Quantum Max Cut on a graph with 6 vertices and 9 edges

On 6 qubits, hᵢⱼ = (1 − SWAPᵢⱼ)/2 projects on a singlet. Bound the top eigenvalue λ of Σ hᵢⱼ over the 9 edges 1–2, 1–6, 2–3, 3–4, 3–5, 3–6, 4–5, 4–6, 5–6.

Bounds are rounded outwards (lower ones down, upper ones up). Percentages come from the printed bounds, and the share of λ that the matching achieves is rounded down.

Any state's score bounds λ from below. A maximum cut, {1,3,5} | {2,4,6}, misses 3–5, 4–6, and scores 7/2 as a product state. Singlets on the matching 1–2, 3–5, 4–6 leave 1/4 on the other edges, and score 3 + 6/4 = 4.5.

From above, a star of d edges has Σh ≤ (d+1)/2, so the positive parts of 2⟨h⟩ − 1 form a fractional matching. Its dual, yᵢ + yⱼ ≥ 1 with y = 1/2 on every vertex, gives λ ≤ (9 + 3)/2 = 6.

Squares of Hermitian operators are nonnegative, and expand by h² = h and {hᵢⱼ, hᵢₖ} = (hᵢⱼ + hᵢₖ − hⱼₖ)/2. Images are under the 4 symmetries generated by (4 5) and (1 2)(3 6).
  (3 − 2(h₁₂ + h₁₆))² = 9 − 6(h₁₂ + h₁₆) − 2h₂₆, weight 16, 2 images
  (9 − 4(h₁₆ + h₃₆ + h₄₆ + h₅₆))² = 81 − 32(h₁₆ + h₃₆ + h₄₆ + h₅₆) − 8(h₁₃ + h₁₄ + h₁₅ + h₃₄ + h₃₅ + h₄₅), weight 3, 2 images
  (3 − 2(h₃₄ + h₃₅ + h₄₅))² = 9 − 6(h₃₄ + h₃₅ + h₄₅), weight 12, 2 images
The weighted sum is ≥ 0, with constant 2×16×9 + 2×3×81 + 2×12×9 = 990. Dropping non-edges, each coefficient of −h should reach 192:
  1–2: 2×16×6 = 192
  1–6, 2–3: 16×6 + 3×32 = 192
  3–4, 3–5, 4–6, 5–6: 3×8 + 3×32 + 12×6 = 192
  3–6: 2×3×32 = 192
  4–5: 2×3×8 + 2×12×6 = 192
So λ ≤ 990/192 < 5.1563.

Diagonalization certifies 4.99999 ≤ λ ≤ 5.00001. Measured from the lower end, the stars are 20% off and these squares 3.1%. At level k of a hierarchy, a semidefinite program finds the best sum of squares of degree-k polynomials in Paulis or swaps:
  Pauli level 1 (7 moments): λ ≤ 6.0001, 20% off
  swap level 1 (24 moments): λ ≤ 5.00001, <0.001% off
  Pauli level 2 (24 moments): λ ≤ 5.00001, <0.001% off
  swap level 2 (31 moments, 0.1 s): λ ≤ 5.00001, <0.001% off

Total spin 3 scores 0. For each lower total spin S, the top eigenvalue, and its bound from swap level 1 with ⟨hS²⟩ = S(S+1)⟨h⟩ imposed:
  S = 2, irrep [5,1], dimension 6 − 1 = 5: x/2 ≈ 2.707, where x² − 8x + 14 = 0; bound 2.708
  S = 1, irrep [4,2], dimension 15 − 6 = 9: x/2 ≈ 4.296, where x⁴ − 22x³ + 170x² − 536x + 560 = 0; bound 4.341
  S = 0, irrep [3,3], dimension 20 − 15 = 5: 5; bound 5.001
Only S = 0 has a bound reaching λ.

By the printed squares alone, the matching achieves 4.5/5.1563 ≥ 87.2% of λ.